Weighted cluster bounds for the Hubbard model with exchange on the star lattice at n = 1

Spin-½ electrons move on an infinite two-dimensional lattice with sites A, B, C, D, E and F in each cell. Each cell's bonds, with the far end's cell offset in brackets, are of two types:
  α (in triangles): A–B, A–C, B–C, D–E, D–F, E–F, with t = 1, J = 0.5
  β (between triangles): A–D, E–B(1,0), F–C(0,1), with t = 1.5, J = 1.12
Each site has three bonds.

  H = Σ_bonds [−t T_ij + J S_i·S_j] + Σ_sites U d_i,

with T_ij = Σ_σ (c†_iσ c_jσ + h.c.), n_i = n_i↑ + n_i↓, d_i = n_i↑ n_i↓ and S_i the spin at i. Here U = 2. There is n = 1 electron per site, and e is the ground-state energy per site. How well do clusters of 2 to 8 sites bound e from below?

Bounds are rounded outwards (lower ones down, upper ones up), and levels are rounded down unless marked “about”. Unless stated otherwise, gaps and percentages come from the printed numbers.

Single bonds. Sharing each site's terms equally among its bonds writes H as a sum of two-site operators h.
  α, 6 per cell: h = −T_12 + 0.5 S_1·S_2 + (2/3)(d_1 + d_2). Its covalent and even ionic singlets form [[−0.375, −2], [−2, 2/3]]. With N = 0 to 4 electrons the lowest levels are 0, −1, −1.9209, −1/3 and 4/3.
  β, 3 per cell: h = −1.5 T_12 + 1.12 S_1·S_2 + (2/3)(d_1 + d_2). Its covalent and even ionic singlets form [[−0.84, −3], [−3, 2/3]]. The levels are 0, −1.5, −3.1799, −5/6 and 4/3.
The minima add, so e ≥ [6 × (−1.9209) + 3 × (−3.1799)]/6 ≥ −3.5109.

Upper bounds come from trial states. Uncorrelated sites, filled at random so as to minimize just the on-site terms, have energy 0. A Hartree–Fock state with no appreciable local spins and about equal densities on all sites gives e ≤ −1.4909. Separate strips holding 8/9 of the bonds, in matrix-product states of bond dimension 120, give e ≤ −1.5675. A gap is the distance from a lower bound to −1.5675, relative to the energy 1.5675 gained over the uncorrelated sites.

Anderson's clusters. Averaging a ground state over the lattice's symmetries keeps its energy and gives equivalent terms equal means. All sites are equivalent. So if a cluster operator h has the same total coefficient, for each type of term, as one cell of H − μ Σ n_i, then 6e − 6μ = ⟨h⟩, which is at least the lowest level λ of h over all sectors of particle number and Sᶻ. Each bound has its own best μ, and a cluster's means refer to a mixture of the lowest states of h with the right density. The table gives the lower bound on e when each total is shared equally, and when the shares are optimized. Sites are named by position, so B10 is site B of cell (1,0).
row | sites | shape | bonds | largest sector | equal weights | optimized | gap | seconds
(a) | A00 B00 D00 | path | 1α 1β | 9 | −2.3812 | −2.3015 | 47% | 0.1
(b) | A00 B00 C00 D00 | triangle, one dangling site | 3α 1β | 36 | −2.2246 | −1.8044 | 15% | 0.1
(c) | A00 D00 E00 F00 C01 | triangle, two dangling sites | 3α 2β | 100 | −1.8728 | −1.7948 | 15% | 0.2
(d) | A00 D00 E00 F00 C01 B10 | triangle, three dangling sites | 3α 3β | 400 | −1.8134 | −1.7888 | 14% | 0.2
(e) | A00 B00 C00 D00 E00 F00 C01 | two triangles, one dangling site | 6α 2β | 1225 | −1.9664 | −1.7126 | 9.3% | 2
(f) | A00 B00 C00 D00 E00 F00 C01 B10 | two triangles, two dangling sites | 6α 3β | 4900 | −1.9380 | −1.6912 | 7.9% | 5
With equal weights (e) and (f) each lose to some smaller cluster. Optimized, (b) with 4 sites beats every equal-weight row.

Number the sites as listed, from 1. Row (a) has bonds α 12, β 13. Its optimized weights, at μ = 1, round to
  h = −6 T_12 − 4.5 T_13 + 3 S_1·S_2 + 3.36 S_1·S_3 + 11.79 d_1 + 1.03 d_2 − 0.82 d_3 − 5.9 n_1 − 0.51 n_2 + 0.41 n_3.
With 0, 1, 2, … electrons the lowest levels are about 0.00, −11.07, −19.810, −19.808, −19.806, −11.07, 0.00. The proved minimum gives e ≥ [−19.8099 + 1 × 6]/6 ≥ −2.3017. A separate certificate, not shown, has less rounded coefficients, and its own minimum over all particle numbers gives −2.3015.

Row (c) has bonds α 23 24 34, β 12 45. Its optimized weights, at μ = 0.73, round to
  h = −3.07(T_23 + T_34)/2 − 2.93 T_24 − 4.5(T_12 + T_45)/2 + 1.94(S_2·S_3 + S_3·S_4)/2 + 1.06 S_2·S_4 + 3.36(S_1·S_2 + S_4·S_5)/2 + 1.15(d_1 + d_5)/2 + 10.98(d_2 + d_4)/2 − 0.13 d_3 + 0.96(n_1 + n_5)/2 − 5.02(n_2 + n_4)/2 − 0.32 n_3.
The levels are about 0.00, −6.85, −12.85, −13.96, −15.153, −15.148, −15.145, −12.20, −9.40, −3.55, 3.24. The proved minimum gives e ≥ [−15.1526 + 0.73 × 6]/6 ≥ −1.7955. A separate certificate with less rounded coefficients gives −1.7948.

Row (d) has bonds α 23 24 34, β 12 36 45. Its optimized weights, at μ = 0.2, round to
  h = −6(T_23 + T_24 + T_34)/3 − 4.5(T_12 + T_36 + T_45)/3 + 3(S_2·S_3 + S_2·S_4 + S_3·S_4)/3 + 3.36(S_1·S_2 + S_3·S_6 + S_4·S_5)/3 + 0.56(d_1 + d_5 + d_6)/3 + 11.44(d_2 + d_3 + d_4)/3 + 2.85(n_1 + n_5 + n_6)/3 − 4.05(n_2 + n_3 + n_4)/3.
The levels are about 0.00, −5.69, −11.00, −11.23, −11.53, −11.69, −11.932, −10.17, −8.43, −4.52, −0.35, 4.56, 9.60. The proved minimum gives e ≥ [−11.9325 + 0.2 × 6]/6 ≥ −1.7888.

Row (f) has bonds α 12 13 23 45 46 56, β 14 58 67. In its certificate, at μ = 0.8, h is the sum over rows of the coefficient times the average of the operators.
operators | equal share | mean at equal shares (uncertified) | optimized coefficient, rounded
T_ij on α bonds, total −6:
  T_12, T_13 | 1/3 | 0.58 | −1.99
  T_23 | 1/6 | 1.68 | −0.13
  T_45, T_46 | 1/3 | 0.50 | −3.01
  T_56 | 1/6 | 0.45 | −0.87
T_ij on β bonds, total −4.5:
  T_14 | 1/3 | 1.63 | −3.11
  T_58, T_67 | 2/3 | 1.76 | −1.39
d_i, total 12:
  d_1 | 1/8 | 0.18 | 3.39
  d_2, d_3 | 1/4 | 0.13 | −0.03
  d_4 | 1/8 | 0.26 | 4.1
  d_5, d_6 | 1/4 | 0.17 | 4.12
  d_7, d_8 | 1/4 | 0.18 | 0.42
S_i·S_j on α bonds, total 3:
  S_1·S_2, S_1·S_3 | 1/3 | −0.03 | 1.29
  S_2·S_3 | 1/6 | −0.44 | 0.04
  S_4·S_5, S_4·S_6 | 1/3 | −0.04 | 1.29
  S_5·S_6 | 1/6 | −0.04 | 0.38
S_i·S_j on β bonds, total 3.36:
  S_1·S_4 | 1/3 | −0.36 | 2.58
  S_5·S_8, S_6·S_7 | 2/3 | −0.45 | 0.78
n_i, total −4.8:
  n_1 | 1/8 | 0.98 | −1.32
  n_2, n_3 | 1/4 | 0.91 | −0.25
  n_4 | 1/8 | 1.12 | −1.76
  n_5, n_6 | 1/4 | 0.99 | −1.91
  n_7, n_8 | 1/4 | 1.04 | 0.44
The levels are about 0.00, −5.53, −10.82, −12.72, −14.32, −14.63, −14.914, −14.946, −14.947, −14.950, −14.945, −14.04, −13.14, −11.34, −9.15, −3.50, 2.40. The proved minimum gives e ≥ [−14.9500 + 0.8 × 6]/6 ≥ −1.6917. A separate certificate with less rounded coefficients gives −1.6912. Equal weights let ⟨T_23⟩ exceed ⟨T_56⟩ by 1.23, and the optimum brings both to about 0.65.

Reweighting (f) gains 0.2468, or 67% of its gap at equal weights. By the unrounded bounds of separate runs, reweighting only S_i·S_j gives 58% of that gain, only T_ij gives 50%, only n_i gives 14% and only d_i gives 7%. Reweighting all but S_i·S_j gives 90%, all but T_ij gives 69%, all but n_i gives 92% and all but d_i gives 82%.

The gap 0.1237 of (f) splits among the terms of H by the difference of their uncertified means:
term | coefficient per site | mean in the bound | in the best trial state | part of the gap
T_ij on α bonds | −1 | 0.64523 | 0.39381 | 0.2514
T_ij on β bonds | −0.75 | 1.54156 | 1.64682 | −0.0789
d_i | 2 | 0.17399 | 0.16123 | −0.0255
S_i·S_j on α bonds | 0.5 | −0.06804 | −0.03565 | 0.0162
S_i·S_j on β bonds | 0.56 | −0.36385 | −0.43436 | −0.0395

Result: −1.6912 ≤ e ≤ −1.5675, a gap of 7.9%. The lower bound comes from the separate certificate for row (f). The best mean-field energy found, −1.4909, is too high by 0.0766 to 0.2003.